How much charge puts LiH³⁺'s 5gγ level at −0.28125?

An electron in ℝ³ has H = −½Δ − λ(3/r_A + 1/r_B) in atomic units, with A and B fixed 2 apart. 5gγ is the lowest level with axial angular momentum 4. We enclose the coupling λ at which its energy is −0.28125.

Bounds are rounded outwards (lower ones down, upper ones up), and the denominator ⟨P·WP⟩ is rounded down. Gaps come from the printed bounds.

Put ξ = (r_A+r_B)/2, η = (r_B−r_A)/2 and ψ = (x+iy)⁴e^(−0.75ξ)P(ξ,η), with AB along z. Times 2r_Ar_B, the equation becomes LP = λWP, with W = 8ξ + 4η ≥ 4 and
LP = −(ξ²−1)(P_ξξ − 1.5P_ξ) − 10ξ(P_ξ − 0.75P) − (1−η²)(P_ηη − 0.5625P) + 10ηP_η.
L is symmetric for the weight [(ξ²−1)(1−η²)]⁴e^(−1.5ξ), under which ξ and η are independent, with ⟨ξ⟩ = 13317/2147, ⟨ξ²⟩ = 90927/2147, ⟨ξ³⟩ = 2036051/6441, ⟨ξ⁴⟩ = 16507921/6441, ⟨η²⟩ = 1/11, ⟨η⁴⟩ = 3/143, ⟨η⁶⟩ = 1/143 and ⟨η⁸⟩ = 7/2431.

λ is the lowest eigenvalue of this problem, and Temple's bound needs a floor ρ under the second. The values of 1/λ are the eigenvalues of the attraction relative to −½Δ + 0.28125. For one charge Z they are (4/3)Z times 1/5 (once), 1/6, 1/7, …, from hydrogen's levels at m = 4. By Weyl's inequality, the sum's second is at most A's second plus B's first. So 1/λ₂ ≤ (4)(1/6) + (4/3)(1/5), and ρ = 15/14 will do. Adding the two top ones already gives λ ≥ 15/16.

L acts as
L(1) = 0.5625 + 7.5ξ − 0.5625η²,
L(η) = 10.5625η + 7.5ξη − 0.5625η³,
L(η²) = −2 + 22.5625η² + 7.5ξη² − 0.5625η⁴,
L(ξ) = −1.5 − 9.4375ξ + 9ξ² − 0.5625ξη²,
so P = 80 + ξ + 30η + 7η² has LP = 29.5 + 590.5625ξ + 316.875η + 9ξ² + 225ξη + 112.9375η² + 51.9375ξη² − 16.875η³ − 3.9375η⁴ and WP = 640ξ + 320η + 8ξ² + 244ξη + 120η² + 56ξη² + 28η³.
Then ⟨P·LP⟩/⟨P·WP⟩ ≈ 364670.0/385821.7, the mean, is between 0.94517 and 0.94518, so λ ≤ 0.94518. The residual f = LP − 0.95WP is
29.5 − 17.4375ξ + 12.875η + 1.4ξ² − 6.8ξη − 1.0625η² − 1.2625ξη² − 43.475η³ − 3.9375η⁴.
Averaged over η, f² is about 864.61 − 1032.7ξ + 394.40ξ² − 49.146ξ³ + 1.9600ξ⁴, and its exact coefficients give ⟨f²⟩ ≤ 651. The variance is at most ⟨f²/W⟩/⟨P·WP⟩, and W ≥ 4 puts that under 651/(4×385821.7) ≤ 0.000422. Temple's bound, mean − variance/(ρ − mean), is λ ≥ 0.94517 − 0.000422/(15/14 − 0.94518) ≥ 0.9418.

Goerisch's device recovers what W ≥ 4 wastes: for any polynomial w, ⟨f²/W⟩ ≤ 2⟨fw⟩ − ⟨Ww²⟩ + ⟨(f−Ww)²⟩/4. From 163 at w = 0, the best w of degrees (0,1) in ξ and η gives 50.0 (λ ≥ 0.94414), (1,2) gives 16.9 (λ ≥ 0.94482), (1,4) gives 16.0 (λ ≥ 0.94484), (2,6) gives 13.7 (λ ≥ 0.94488) and (4,8) gives 13.1 (λ ≥ 0.94490).

At w = 0, dropping any term but the 80 from 80 + ξ + 30η + 7η² leaves [0.892, 0.948] without 30η, [0.9403, 0.9453] without 7η² and [0.9412, 0.9452] without ξ.

Lehmann's method maximizes Temple's bound over all P of given degrees in ξ and η, still with ρ = 15/14. The small w has the same degrees as P, and the large w, which the gap refers to, one more in ξ and two more in η. Each row raises whichever degree turns out to help more.
degrees | λ ≥ (small w) | λ ≥ (large w) | λ ≤ | gap/λ | time
(0,0) | 0.8935 | 0.9420 | 0.9479 | 0.62% | 2 ms
(0,1) | 0.94303 | 0.94487 | 0.94520 | 0.035% | 3 ms
(0,2) | 0.94460 | 0.94502 | 0.94516 | 0.015% | 4 ms
(1,2) | 0.945032 | 0.945102 | 0.945127 | 0.0026% | 10 ms
(2,2) | 0.9450887 | 0.9451175 | 0.9451251 | 0.00080% | 20 ms
(3,2) | 0.9450997 | 0.9451210 | 0.9451248 | 0.00040% | 40 ms
(3,3) | 0.9451204 | 0.9451229 | 0.9451245 | 0.00017% | 70 ms
(4,3) | 0.94512308 | 0.94512388 | 0.94512437 | 5.2×10⁻⁵% | 0.1 s
(5,3) | 0.94512382 | 0.94512417 | 0.94512436 | 2.0×10⁻⁵% | 0.2 s

By scaling, charges 3 and 1 at the distance 2λ have the energy (−0.28125)/λ². By the virial theorem, distance times energy falls as they part, so LiH³⁺ at 2 has 5gγ below (−0.28125)/0.945125 ≤ −0.2975.